Sturmian bounds for He₂H₃⁶⁺ as an evenly spaced chain

Nuclei 1–5, of charges 1, 2, 1, 2, 1, are fixed on the z axis at 0, 1, 2, 3 and 4. An electron in ℝ³, at distances r₁, …, r₅ from them, has H = −½Δ − 1/r₁ − 2/r₂ − 1/r₃ − 2/r₄ − 1/r₅ in atomic units. We enclose its ground energy E.

Bounds are rounded outwards (lower ones down, upper ones up), and the ratios Mv/v up for E's lower bound and down for its upper one. Gaps and percentages of −E come from the printed bounds.

The point group D∞h makes the sites within {1,5} and {2,4} equivalent. The table gives the distances Rᵢⱼ, the potential of the other charges Zⱼ, and ⟨H⟩ (rounded up) in each nucleus's own 1s orbital. Distances, overlaps and matrices are shown rounded, but used unrounded.
site | to 1 | to 2 | to 3 | to 4 | to 5 | Σ Zⱼ/Rᵢⱼ | 1s energy
1 | 0 | 1 | 2 | 3 | 4 | 3.42 | −3.34
2 | 1 | 0 | 1 | 2 | 3 | 3.33 | −5.22
3 | 2 | 1 | 0 | 1 | 2 | 5.00 | −4.36
Site 2 gives E ≤ −5.22, and merging all 7 units of charge gives E ≥ −24.5.

In the inner product of −½Δ + k²/2, k/rᵢ = Σₙ Pᵢₙ/n, where Pᵢₙ projects on the n² Sturmians of shell n about site i (hydrogen orbitals, all with exponent k). So H ≥ −k²/2 exactly when K = Σ ZᵢPᵢₙ/n is at most k (Birman–Schwinger). Past shell N, replacing 1/n by 1/(N+1) raises K and gives a lower bound on E, while replacing it by 0 gives an upper bound. As Σₙ Pᵢₙ = 1, either leaves a finite matrix.

For N = 1, K ≤ 3.5 + ½Σ ZᵢPᵢ₁, and that sum's nonzero eigenvalues are those of Mᵢⱼ = S(Rᵢⱼ)Zⱼ, with the overlap S(R) = (1+kR)e^(−kR). For a positive v, the top one lies between the least and greatest (Mv)ᵢ/vᵢ (Collatz–Wielandt). At k = 4.6, S(1) = 0.056, S(2) = 0.0010 and the rest are under 0.0005. Here are M, with its columns summed over equivalent sites, and a v:
M | 1,5 | 2,4 | 3 | v | Mv/v
1 | 1.000 | 0.113 | 0.001 | 1 | 1.114
2 | 0.056 | 2.002 | 0.056 | 1 | 2.115
3 | 0.002 | 0.225 | 1 | 1 | 1.228
So K ≤ 3.5 + 2.115/2 ≤ 4.6, and E ≥ −10.58.
For the upper bound, K ≥ Σ ZᵢPᵢ₁. At k = 2.45, S(1) = 0.298, S(2) = 0.044, S(3) = 0.0054 and S(4) = 0.00060. Here are M, with its columns summed over equivalent sites, and a v:
M | 1,5 | 2,4 | 3 | v | Mv/v
1 | 1.001 | 0.606 | 0.044 | 5 | 2.543
2 | 0.303 | 2.088 | 0.298 | 12 | 2.462
3 | 0.088 | 1.191 | 1 | 10 | 2.472
So K reaches 2.462 ≥ 2.45, and E ≤ −3.00125.

More shells, with k tuned, give these bounds in interval arithmetic. Only functions invariant under D∞h are needed, as the ground state is positive.
N | functions | tail 7/(N+1) | lower | upper | gap/(−E) | time
1 | 3 | 7/2 | −10.2 | −3.0 | 129% | 20 ms
2 | 8 | 7/3 | −7.09 | −3.85 | 58% | 10 ms
3 | 16 | 7/4 | −6.17 | −4.64 | 27% | 10 ms
4 | 26 | 7/5 | −5.84 | −5.07 | 14% | 10 ms
6 | 54 | 1 | −5.66 | −5.42 | 4.3% | 20 ms
8 | 92 | 7/9 | −5.613 | −5.519 | 1.7% | 20 ms
12 | 198 | 7/13 | −5.591 | −5.562 | 0.52% | 50 ms
16 | 344 | 7/17 | −5.586 | −5.572 | 0.25% | 0.1 s
20 | 530 | 1/3 | −5.5831 | −5.5757 | 0.13% | 0.2 s
From N = 12 to 20 the gap falls like N^−2.7. The upper bound passes site 2's −5.22 by N = 6. An uncertified Ritz calculation in 233 Gaussians gives −5.5802.

A cut only misprices the weight beyond it. Here, uncertified, are the N = 20 trial state's weights ⟨Pᵢₙ⟩ in percent, the Gaussians' ⟨1/rᵢ⟩ = −∂E/∂Zᵢ, and the same derivative of the N = 2 lower bound.
site | n=1 | 2 | 3 | 4 | 5 | n>5 | ⟨1/rᵢ⟩ | at N=2
1 | 2.6 | 10.9 | 20.7 | 18.5 | 12.8 | 34.5 | 0.600 | 1.20
2 | 36.1 | 16.5 | 15.0 | 13.0 | 8.8 | 10.6 | 1.26 | 2.19
3 | 32.1 | 30.3 | 26.2 | 3.2 | 4.7 | 3.5 | 1.31 | 1.39
So ⟨−½Δ⟩ ≈ −5.580 + 2×0.600 + 4×1.26 + 1.31 ≈ 2.0. Cutting only some sites from 20 shells to 2 drops the lower bound from −5.584 to −6.124 for {2,4} (9.7% of −E), −6.113 for {1,5} (9.5%) and −5.629 for {3} (0.81%).

Changing the charge of {3}, at N = 20:
charge | E
0.25 | [−4.6986, −4.6897]
0.5 | [−4.9745, −4.9661]
0.75 | [−5.2681, −5.2602]
1 | [−5.5831, −5.5757]
1.25 | [−5.9245, −5.9176]
1.5 | [−6.2982, −6.2916]
E is concave in it, with slope −⟨1/r₃⟩. So the chords from 1 to 0.75 and 1.25 prove 1.2 ≤ ⟨1/r₃⟩ ≤ 1.40.